Ground-state bootstrap of a loop of three Josephson junctions

Superconducting islands 1 and 2 and the ground, 0, are joined by the junctions 1–0, 1–2 and 2–0 (area 0.5). A junction of the default area, 1, has capacitance C and Josephson energy 10, in units of e²/2C. A further capacitance 2C joins 2–0. H = 4nᵀc⁻¹n + V, where c is the capacitance matrix in units of C, nⱼ = −i ∂/∂φⱼ counts Cooper pairs, with no cut-off, and
  V = −10 cos φ₁ − 5 cos φ₂ − 10 cos(φ₁ − φ₂).
Bound the ground energy E₀ on both sides.

Bounds, including derived ones, are rounded outwards (lower ones down, upper ones up). Gaps and growth factors come from the printed numbers.

Here c = [2, −1; −1, 3.5], so the charging energy is (7n₁² + 4n₁n₂ + 4n₂²)/3. The ground state is invariant under (φ₁, φ₂) → (−φ₁, −φ₂). For an angle θ, write i[H, θ] = 2κm with [θ, m] = i, and V′ = i[m, V]. The stationarity of m sin tθ is the recursion 2κt⟨m cos tθ m⟩ = ⟨V′ sin tθ⟩ − ½κt³⟨cos tθ⟩. For instance, at t = 1:
  θ = φ₁: κ = 7/3, m = (7n₁ + 2n₂)/7, V′ = (70 sin φ₁ + 10 sin φ₂ + 50 sin(φ₁ − φ₂))/7
    ⟨m cos θ m⟩ = (210 − 49⟨cos φ₁⟩ + 150⟨cos φ₂⟩ − 210⟨cos 2φ₁⟩ − 30⟨cos(φ₁ + φ₂)⟩ + 30⟨cos(φ₁ − φ₂)⟩ − 150⟨cos(2φ₁ − φ₂)⟩)/196
  θ = φ₁ − φ₂: κ = 7/3, m = (5n₁ − 2n₂)/7, V′ = (50 sin φ₁ − 10 sin φ₂ + 70 sin(φ₁ − φ₂))/7
    ⟨m cos θ m⟩ = (210 + 30⟨cos φ₁⟩ + 150⟨cos φ₂⟩ − 49⟨cos(φ₁ − φ₂)⟩ − 150⟨cos(2φ₁ − φ₂)⟩ − 30⟨cos(φ₁ − 2φ₂)⟩ − 210⟨cos(2φ₁ − 2φ₂)⟩)/196
  θ = φ₂: κ = 4/3, m = 0.5n₁ + n₂, V′ = 5 sin φ₁ + 5 sin φ₂ − 5 sin(φ₁ − φ₂)
    ⟨m cos θ m⟩ = (15 + 15⟨cos φ₁⟩ − 4⟨cos φ₂⟩ − 15⟨cos(φ₁ + φ₂)⟩ + 15⟨cos(φ₁ − φ₂)⟩ − 15⟨cos 2φ₂⟩ − 15⟨cos(φ₁ − 2φ₂)⟩)/16

For a real periodic F, H is the local energy ε = (H exp F)/exp F plus a positive form in the operators ∂ⱼ − ∂ⱼF. Take
  F = 1.1 cos φ₁ + 1.3 cos φ₂ + 1.1 cos(φ₁ − φ₂)
  ∂₁F = −1.1 sin φ₁ − 1.1 sin(φ₁ − φ₂)
  ∂₂F = −1.3 sin φ₂ + 1.1 sin(φ₁ − φ₂)
  ε = (−2370 − 5032 cos φ₁ − 3170 cos φ₂ + 847 cos 2φ₁ + 572 cos(φ₁ + φ₂) − 5032 cos(φ₁ − φ₂) + 676 cos 2φ₂ + 1210 cos(2φ₁ − φ₂) + 572 cos(φ₁ − 2φ₂) + 847 cos(2φ₁ − 2φ₂))/600
A sum of squares proves ε ≥ −18.66, so E₀ ≥ −18.66. With more harmonics,
  F = 1.38 cos φ₁ + 1.27 cos φ₂ − 0.07 cos 2φ₁ + 1.38 cos(φ₁ − φ₂) − 0.02 cos(2φ₁ − φ₂) − 0.07 cos(2φ₁ − 2φ₂)
  ε = (−83493 − 110808 cos φ₁ − 97546 cos φ₂ + 23527 cos 2φ₁ + 22356 cos(φ₁ + φ₂) − 110808 cos(φ₁ − φ₂) + 15639 cos 2φ₂ − 6762 cos 3φ₁ − 1778 cos(2φ₁ + φ₂) + 48766 cos(2φ₁ − φ₂) + 22356 cos(φ₁ − 2φ₂) + 343 cos 4φ₁ − 6486 cos(3φ₁ − φ₂) + 23527 cos(2φ₁ − 2φ₂) + 168 cos(4φ₁ − φ₂) − 6486 cos(3φ₁ − 2φ₂) − 1778 cos(2φ₁ − 3φ₂) + 514 cos(4φ₁ − 2φ₂) − 6762 cos(3φ₁ − 3φ₂) + 168 cos(4φ₁ − 3φ₂) + 343 cos(4φ₁ − 4φ₂))/15000
Now ε ≥ −18.39, so E₀ ≥ −18.39.

At level L, an operator O combines products of up to L of V's exponentials, and of up to L − 1 with one nⱼ. Every state has ⟨O†O⟩ ≥ 0, and the ground state is stationary and has ⟨O†[H, O]⟩ ≥ 0 too. The least and greatest ⟨H⟩ that they allow bound E₀, by exactly checked semidefinite duals. The gap is from the lower bound to the best trial energy, relative to the zero-point energy, E₀ − min V ≈ 6.80.

L | operators | lower, from ⟨O†O⟩ alone | lower | upper | gap | seconds
1 | 9 | −18.60 | −18.55 | none | 0.051 | 0.07
2 | 33 | −18.215 | −18.2060 | −17.37 | 2.7×10⁻⁴ | 0.3
3 | 75 | −18.20484 | −18.204181 | −18.193 | 4.9×10⁻⁶ | 4

Trial states give E₀ ≤ −17.37 (a product state) and E₀ ≤ −18.204148 (all |nⱼ| ≤ 15). With constraints left out at level 2:

restriction | lower | distance from the best trial energy grows by
no exponential multiplies an nⱼ | −18.258 | ×29
⟨O†[H, O]⟩ ≥ 0 only at level 1, stationarity kept | −18.2137 | ×5.2
no new operator uses φ₁ | −18.2084 | ×2.3
no new operator uses φ₁ − φ₂ | −18.2084 | ×2.3
no new operator uses φ₂ | −18.2081 | ×2.1

The constraints bound other means too. The last two columns are uncertified.

mean of | certified at level 2, with ⟨H⟩ ≤ the trial energy | an optimum of ⟨O†O⟩ ≥ 0 at level 1 | product state
cos φ₁ | [0.85573, 0.85604] | 0.86 | 0.88
cos(φ₁ − φ₂) | [0.85573, 0.85604] | 0.86 | 0.78
cos φ₂ | [0.86999, 0.87031] | 0.87 | 0.89
n₁² | [1.0321, 1.0341] | 0.91 | 0.94
n₁n₂ | [−0.5174, −0.5159] | −0.46 | 0 within 10⁻⁴
n₂² | [1.1556, 1.1580] | 1.02 | 1.07

O = −0.2 sin φ₁ − sin φ₂ + 0.2 sin(φ₁ − φ₂) has zero mean, ⟨O[H, O]⟩ ≤ 1.496 and ⟨O²⟩ ≥ 0.303, so E₁ − E₀ ≤ 4.938 (diagonalization gives 4.787). With a flux phase of π/2 on junction 1–2 instead, level 2 and a trial state put E₀ in [−15.6551, −15.6535], higher by at least 2.54. With a flux phase of π on junction 1–2 instead, level 2 and a trial state put E₀ in [−10.2597, −10.2511], higher by at least 7.94. The harmonic approximation min V + ½Σω, with min V ≈ −25 and ω ≈ 5.16, 8.94, gives −17.95, which is provably too high.